Enclosing the natural occupation numbers of nitromethane

Nitromethane, CH₃NO₂, has the SMILES C[N+](=O)[O-], whose order numbers its heavy atoms. The conformer taken has these (x, y, z) in Å: C1 (0, −0.01, 0.66), N2 (0, −0.01, −0.84), O3 (−1.09, 0, −1.40), O4 (1.09, 0.01, −1.40), H on C1 (0, 1.04, 0.97), H on C1 (−0.91, −0.51, 1.00), H on C1 (0.91, −0.51, 1.00). Ĥ is the Coulomb Hamiltonian of 8 electrons (24 more are frozen) in 7 orbitals: 13a² 14a² 15a² 16a² of Hartree–Fock (RHF) in cc-pVDZ, and the span of their 3 most occupied MP2 natural virtuals. Its rounded integrals define a finite-basis problem, not the continuum one. Energies are in mEh, with totals counted from E(RHF) = −243.679 Eh. The Fock levels are 13a −599 (40% on C1), 14a −488 (49% on O3), 15a −487 (41% on O4), 16a −446, 17a 227 (46% on N2), 18a 905 and 19a 942. Percentages are uncertified weights of orbitals on atoms and, below, of vectors in excitations i → a of the RHF determinant (only the largest are listed).

ψ is the lowest of 490 ¹A states (in C₁), and n₁ ≥ … ≥ n₇ are the eigenvalues of its spin-summed one-electron density matrix. Given sharp floors L under its energy and β under the next level, bound them from the energies E and occupations of trial states φ: Ritz vectors in the Hartree–Fock determinant's Krylov spaces. Bounds are rounded outwards. Widths are taken from the printed bounds; other table entries, intermediate steps and diagnostics use unrounded values.

As an exception, sums of occupations come from their rounded bounds. The margin (±) from Weyl's inequality is rounded up.

The second ¹A level (92% 14a → 17a), rounded down, is β = 223. A verified Cholesky factorization of Ĥ − β plus a rank-one term proves that only ψ lies below it (this step needs the whole matrix, and is not timed below). A converged Temple bound gives L ≈ −73.645. By Eckart, the angle between φ and ψ has sin²θ ≤ (E − L)/(β − L). Half of any orbital's occupation is a probability, sin²α, and no measurement separates two states by more than their angle, so α moves by at most θ. By min–max this holds for each n_k.

Krylov 4 lies 1.0491 above L, so θ ≤ arcsin √(1.0491/296.645) ≈ 0.05951. Its n₅ = 0.0632 has α = 0.1787, so ψ's lies between 2 sin²(0.1787 − θ) and 2 sin²(0.1787 + θ), in [0.028, 0.112]. Its n₄ = 1.9396 has α = 1.3962, so ψ's lies between 2 sin²(1.3962 − θ) and 2 sin²(1.3962 + θ), in [1.892, 1.974]. Weyl's inequality with the trace distance gives only n₅ = 0.0632 ± 0.119, which does not even prove it positive. The last column divides by the uncertified true n₅ = 0.0722.
φ | dimension | ms to find φ | E − L | θ ≤ | true θ (uncertified) | n₄ of φ | of ψ | n₅ of φ | of ψ | width/n₅
RHF | 1 | <0.1 | 73.6 | 0.522 | 0.22 | 2 | [1.503, 2] | 0 | [0, 0.497] | 6.9
Krylov 2 | 2 | 1 | 10.3 | 0.188 | 0.10 | 1.9727 | [1.820, 2] | 0.0287 | [0, 0.184] | 2.5
Krylov 4 | 4 | 2 | 1.05 | 0.0596 | 0.033 | 1.9396 | [1.892, 1.974] | 0.0632 | [0.028, 0.112] | 1.2
Krylov 6 | 6 | 2 | 0.0720 | 0.0156 | 0.0092 | 1.9302 | [1.918, 1.942] | 0.0723 | [0.061, 0.085] | 0.33
Krylov 8 | 8 | 3 | 0.0111 | 0.00613 | 0.0034 | 1.9299 | [1.9252, 1.9343] | 0.0724 | [0.0678, 0.0771] | 0.13

With Krylov 8's θ ≤ 0.00613:
occupation | φ's natural orbital | in φ | α | in ψ
n₁ | 100% 13a | 1.9983 | 1.5417 | [1.9975, 1.9990]
n₂ | 100% 15a | 1.9887 | 1.4957 | [1.9868, 1.9905]
n₃ | 100% 14a | 1.9850 | 1.4841 | [1.9828, 1.9871]
n₄ | 100% 16a | 1.9299 | 1.3824 | [1.9252, 1.9343]
n₅ | 100% 17a | 0.0724 | 0.1914 | [0.0678, 0.0771]
n₆ | 100% 18a | 0.0149 | 0.0863 | [0.0128, 0.0171]
n₇ | 100% 19a | 0.0109 | 0.0738 | [0.0091, 0.0128]

The weak occupations, from n₅ on, add up to [0.089, 0.107], while 8 less the others gives [0.089, 0.108]. Between 0.02 and 1.98, a common rule for choosing active orbitals, lie n₄ to n₅, and provably no others. Lowering L by 0.1 would widen n₅ to [0.058, 0.088], by 1 to [0.035, 0.123] and by 10 to [0.0001, 0.2657].

Varying N2–O4 (moving its two sides rigidly), with new orbitals, Krylov 8 gives:
N2–O4 | E − L | β − L | θ ≤ | n₄ of φ | of ψ | n₅ of φ | of ψ
1.10 Å | 0.0145 | 341 | 0.00651 | 1.9449 (16a) | [1.9405, 1.9491] | 0.0563 (17a) | [0.0520, 0.0607]
1.23 Å | 0.0111 | 297 | 0.00613 | 1.9299 (16a) | [1.9252, 1.9343] | 0.0724 (17a) | [0.0678, 0.0771]
1.40 Å | 0.0696 | 256 | 0.0165 | 1.9265 (16a) | [1.913, 1.939] | 0.0769 (17a) | [0.064, 0.091]
1.70 Å | 0.119 | 215 | 0.0236 | 1.9525 (16a) | [1.937, 1.966] | 0.0543 (17a) | [0.040, 0.071]
2.00 Å | 0.501 | 133 | 0.0615 | 1.9575 (15a) | [1.914, 1.986] | 0.0661 (17a) | [0.029, 0.117]